Concavity between exact solutions for a quadratic-plus-sextic potential in three dimensions

(a) A particle in three dimensions has H = −∇² + V with V = r⁶/4 − 6r² (ħ²/2m = 1). E₀ is its lowest energy. Enclose E₀ using nearby potentials whose lowest states are known in closed form.
(b) A particle in three dimensions has H = −∇² + V with V = r⁶/4 − 7r² (ħ²/2m = 1). E₀ is its lowest energy with angular momentum ℓ = 1. The rest is as in (a).
(c) A particle in three dimensions has H = −∇² + V with V = r⁶/4 − 9r² (ħ²/2m = 1). E₀ is its lowest energy with angular momentum ℓ = 3. The rest is as in (a).

Bounds, including those on roots, are rounded outwards (lower ones down, upper ones up). Gaps and percentages come from the rounded numbers as printed.

(a) The ground state has no node, so work among radial states. Here ∇²ψ = ψ″ + 2ψ′/r, with weight r².

Let λ be the coefficient of r² in V, here −6. The lowest level E(λ) is a minimum of linear functions, so it is concave. With φ = e^(−r⁴/8),
  Hφ = [(λ + 5/2)r²]φ
  H(r²φ) = [(λ + 9/2)r⁴ − 6]φ
  H(r⁴φ) = [(λ + 13/2)r⁶ − 20r²]φ
  H(r⁶φ) = [(λ + 17/2)r⁸ − 42r⁴]φ
At λ = −2N − 5/2, H keeps polynomials of degree N in r², times φ. The N + 1 eigenfunctions so found have at most N nodes, so they are the lowest.

N = 0, λ = −5/2: E = 0.

N = 1, λ = −9/2: the matrix [[0, −6], [−2, 0]] has the characteristic polynomial E² − 12, with lowest root −2√3, between −3.4642 and −3.4641.

N = 2, λ = −13/2: the matrix [[0, −6, 0], [−4, 0, −20], [0, −2, 0]] has the characteristic polynomial E(E − 8)(E + 8), with lowest root −8.

N = 3, λ = −17/2: the matrix [[0, −6, 0, 0], [−6, 0, −20, 0], [0, −4, 0, −42], [0, 0, −2, 0]] has the characteristic polynomial E⁴ − 200E² + 3024, with lowest root between −13.5471 and −13.547.

The chord from N = 1 to 2 lies under the curve, so E₀ ≥ (1/4)(−3.4642) + (3/4)(−8) ≥ −6.8661. The chord from N = 3 to 2, continued, lies over it: E₀ ≤ (5/4)(−8) − (1/4)(−13.5471) ≤ −6.6132. The chord from N = 0 to 1, continued, lies over it: E₀ ≤ (7/4)(−3.4641) ≤ −6.0621.

A rough trial state does no better. Take ψ = φ = r³ e^(−r²), so that ψ′/φ = 3/r − 2r. Averaging over the normalized φ², ⟨rⁿ⁺²⟩/⟨rⁿ⟩ = (n + 9)/4, so ⟨1/r²⟩ = 4/7, ⟨r²⟩ = 9/4 and ⟨r⁶⟩ = 1287/64. Then
  kinetic = ⟨4r² − 12 + 9/r²⟩ = 9 − 12 + 36/7 = 15/7
  potential = ⟨r⁶/4 − 6r²⟩ = 1287/256 − 27/2 = −2169/256
and E₀ ≤ 15/7 − 2169/256 = −11343/1792 < −6.3297.

So −6.8661 ≤ E₀ ≤ −6.6132, a gap of 5.6% of the zero-point energy (4.55). Numerically (uncertified) E₀ ≈ −6.76653. On the same scale the lower bound misses it by 2.2%, and the upper bounds −6.6132, −6.0621 and −6.3297 by 3.4%, 15% and 9.6%.

(b) Writing ψ = rYf(r), with Y a spherical harmonic, makes f a radial function in 5 dimensions, with ∇²f = f″ + 4f′/r and weight r⁴.

Let λ be the coefficient of r² in V, here −7. With φ = e^(−r⁴/8),
  Hφ = [(λ + 7/2)r²]φ
  H(r²φ) = [(λ + 11/2)r⁴ − 10]φ
  H(r⁴φ) = [(λ + 15/2)r⁶ − 28r²]φ
  H(r⁶φ) = [(λ + 19/2)r⁸ − 54r⁴]φ
At λ = −2N − 7/2, H keeps polynomials of degree N in r², times φ.

N = 0, λ = −7/2: E = 0.

N = 1, λ = −11/2: the matrix [[0, −10], [−2, 0]] has the characteristic polynomial E² − 20, with lowest root −2√5, between −4.4722 and −4.4721.

N = 2, λ = −15/2: the matrix [[0, −10, 0], [−4, 0, −28], [0, −2, 0]] has the characteristic polynomial E(E² − 96), with lowest root −4√6, between −9.798 and −9.7979.

N = 3, λ = −19/2: the matrix [[0, −10, 0, 0], [−6, 0, −28, 0], [0, −4, 0, −54], [0, 0, −2, 0]] has the characteristic polynomial E⁴ − 280E² + 6480, with lowest root between −15.9544 and −15.9543.

The chord from N = 1 to 2 lies under the curve, so E₀ ≥ (1/4)(−4.4722) + (3/4)(−9.798) ≥ −8.4666. The chord from N = 3 to 2, continued, lies over it: E₀ ≤ (5/4)(−9.7979) − (1/4)(−15.9544) ≤ −8.2587. The chord from N = 0 to 1, continued, lies over it: E₀ ≤ (7/4)(−4.4721) ≤ −7.8261.

A rough trial state does no better. Take f = φ = r⁶ e^(−3r²/2), so that f′/φ = 6/r − 3r. Averaging over the normalized φ², ⟨rⁿ⁺²⟩/⟨rⁿ⟩ = (n + 17)/6, so ⟨1/r²⟩ = 2/5, ⟨r²⟩ = 17/6 and ⟨r⁶⟩ = 2261/72. Then
  kinetic = ⟨9r² − 36 + 36/r²⟩ = 51/2 − 36 + 72/5 = 39/10
  potential = ⟨r⁶/4 − 7r²⟩ = 2261/288 − 119/6 = −3451/288
and E₀ ≤ 39/10 − 3451/288 = −11639/1440 < −8.0826.

So −8.4666 ≤ E₀ ≤ −8.2587, a gap of 3.5% of the height above the bottom of the well (5.87). Numerically (uncertified) E₀ ≈ −8.38678. On the same scale the lower bound misses it by 1.4%, and the upper bounds −8.2587, −7.8261 and −8.0826 by 2.2%, 9.6% and 5.2%.

(c) Writing ψ = r³Yf(r), with Y a spherical harmonic, makes f a radial function in 9 dimensions, with ∇²f = f″ + 8f′/r and weight r⁸.

Let λ be the coefficient of r² in V, here −9. With φ = e^(−r⁴/8),
  Hφ = [(λ + 11/2)r²]φ
  H(r²φ) = [(λ + 15/2)r⁴ − 18]φ
  H(r⁴φ) = [(λ + 19/2)r⁶ − 44r²]φ
  H(r⁶φ) = [(λ + 23/2)r⁸ − 78r⁴]φ
At λ = −2N − 11/2, H keeps polynomials of degree N in r², times φ.

N = 0, λ = −11/2: E = 0.

N = 1, λ = −15/2: the matrix [[0, −18], [−2, 0]] has the characteristic polynomial (E − 6)(E + 6), with lowest root −6.

N = 2, λ = −19/2: the matrix [[0, −18, 0], [−4, 0, −44], [0, −2, 0]] has the characteristic polynomial E(E² − 160), with lowest root −4√10, between −12.6492 and −12.6491.

N = 3, λ = −23/2: the matrix [[0, −18, 0, 0], [−6, 0, −44, 0], [0, −4, 0, −78], [0, 0, −2, 0]] has the characteristic polynomial E⁴ − 440E² + 16848, with lowest root between −19.9407 and −19.9406.

The chord from N = 1 to 2 lies under the curve, so E₀ ≥ (1/4)(−6) + (3/4)(−12.6492) ≥ −10.9869. The chord from N = 3 to 2, continued, lies over it: E₀ ≤ (5/4)(−12.6491) − (1/4)(−19.9407) ≤ −10.8262. The chord from N = 0 to 1, continued, lies over it: E₀ ≤ (7/4)(−6) ≤ −10.5.

A rough trial state does no better. Take f = φ = r⁶ e^(−3r²/2), so that f′/φ = 6/r − 3r. Averaging over the normalized φ², ⟨rⁿ⁺²⟩/⟨rⁿ⟩ = (n + 21)/6, so ⟨1/r²⟩ = 6/19, ⟨r²⟩ = 7/2 and ⟨r⁶⟩ = 4025/72. Then
  kinetic = ⟨9r² − 36 + 36/r²⟩ = 63/2 − 36 + 216/19 = 261/38
  potential = ⟨r⁶/4 − 9r²⟩ = 4025/288 − 63/2 = −5047/288
and E₀ ≤ 261/38 − 5047/288 = −58309/5472 < −10.6558.

So −10.9869 ≤ E₀ ≤ −10.8262, a gap of 1.6% of the height above the bottom of the well (9.86). Numerically (uncertified) E₀ ≈ −10.92606. On the same scale the lower bound misses it by 0.62%, and the upper bounds −10.8262, −10.5000 and −10.6558 by 1.0%, 4.3% and 2.7%.